8 repelling beads joined by 7 springs into a star with arms of 1, 2, 2 and 2 springs

Classical beads a to h move in a plane. Each of the springs ab, bc, cd, ce, cg, ef, gh has the energy r²/2, and each of the 28 pairs of beads adds 1/r, r being their distance. Springs can cross. Enclose the lowest energy E₀.

Bounds are rounded outwards (lower ones down, upper ones up), the best c down, and energies in other dimensions up. Unless stated otherwise, gaps come from the printed bounds, and shares of the gap are rounded so that they add up.

For any w > 0, 1/r ≥ m(w) − wr²/2 with m = (3/2)w^(1/3), and equality at w = 1/r³. Giving each pair a weight w leaves Σ m(w) plus a quadratic form in the positions, with the matrix Ω = L − L(w), where L is the springs' graph Laplacian and L(w) that of the weights. So Ω ⪰ 0 proves E₀ ≥ Σ m(w).

Equal weights. The degrees are 1, 2, 4, 1, 2, 1, 2, 1, and det(λ − L) = λ(λ − 2)(λ² − 3λ + 1)²(λ² − 6λ + 4). Its lowest nonzero root, 0.38197, must cover the eigenvalue 8w of L(w), so w = 0.04774 (rounded down) and E₀ ≥ 15.23.

Paths. There are 7, 9, 9, 3 pairs at graph distances D = 1, 2, 3, 4. Try w = c/D³. By Cauchy–Schwarz a pair's r² is at most D times the sum of r² along a shortest path, so it loads each spring there by c/D², shared equally among such paths. The loads, divided by c, are
bc ce cg: 1 + 4/4 + 5/9 + 2/16 = 2.6806
cd: 1 + 3/4 + 3/9 = 2.0833
ab ef gh: 1 + 1/4 + 3/9 + 2/16 = 1.7083
Loads up to 1 keep Ω ⪰ 0, so c ≈ 0.3731. The unrounded c gives m ≈ 1.0798, 0.5399, 0.3599, 0.2700 and E₀ ≥ 16.46. Testing Ω directly allows c = 0.4848, for 17.97.

Free weights. E is convex in the Gram matrix of the beads, so its minimum in 7 dimensions is easy to find, and its unrounded distances give the best w, here rounded down.
pairs | D | r | w | m | r in 2D
ab ef gh | 1 | 1.180 | 0.608 | 1.2707 | 1.18–1.19
bc ce cg | 1 | 1.481 | 0.307 | 1.0119 | 1.47–1.51
cd | 1 | 1.270 | 0.488 | 1.1809 | 1.26
ac cf ch | 2 | 2.661 | 0.053 | 0.5634 | 2.65–2.69
bd de dg | 2 | 2.173 | 0.0975 | 0.6904 | 1.83–2.73
be bg eg | 2 | 2.488 | 0.0649 | 0.6028 | 2.24–2.99
ad df dh | 3 | 3.205 | 0.0303 | 0.4676 | 2.79–3.91
ae ag bf bh eh fg | 3 | 3.541 | 0.0225 | 0.4235 | 3.22–4.16
af ah fh | 4 | 4.482 | 0.0111 | 0.3346 | 4.06–5.32
Ω has the diagonal 0.242, 0.813, 2.432, 0.129, 0.813, 0.242, 0.813, 0.242, and exact elimination finds only the positive pivots 0.242, 0.176, 0.332, 0.002, 0.377, 0.001, 0.004. So E₀ ≥ 18.54. Weights of 14 digits (<0.01 s) give 18.55, and with the best of 150 descents in 2D,
18.55 ≤ E₀ ≤ 18.76.

Relative to the upper bound, the gap is 19% with equal weights, 12% with paths, 4.2% with the best c and 1.1% with free weights. The relaxed optimum spans 3 dimensions (numerically), with Σx² = 13.1, 13.1, 2.81 along its principal axes. The trial has Σx² = 18.6, 10.9. Of the gap, from unrounded values, 0.2% is the quadratic form Ω, and the tangents lose 99.8%, led by the rows of bd (38.3%), ad (18.2%) and ae (17.7%). The best energies found in 1D (22.17) and in 3D (18.56) obey the same bound.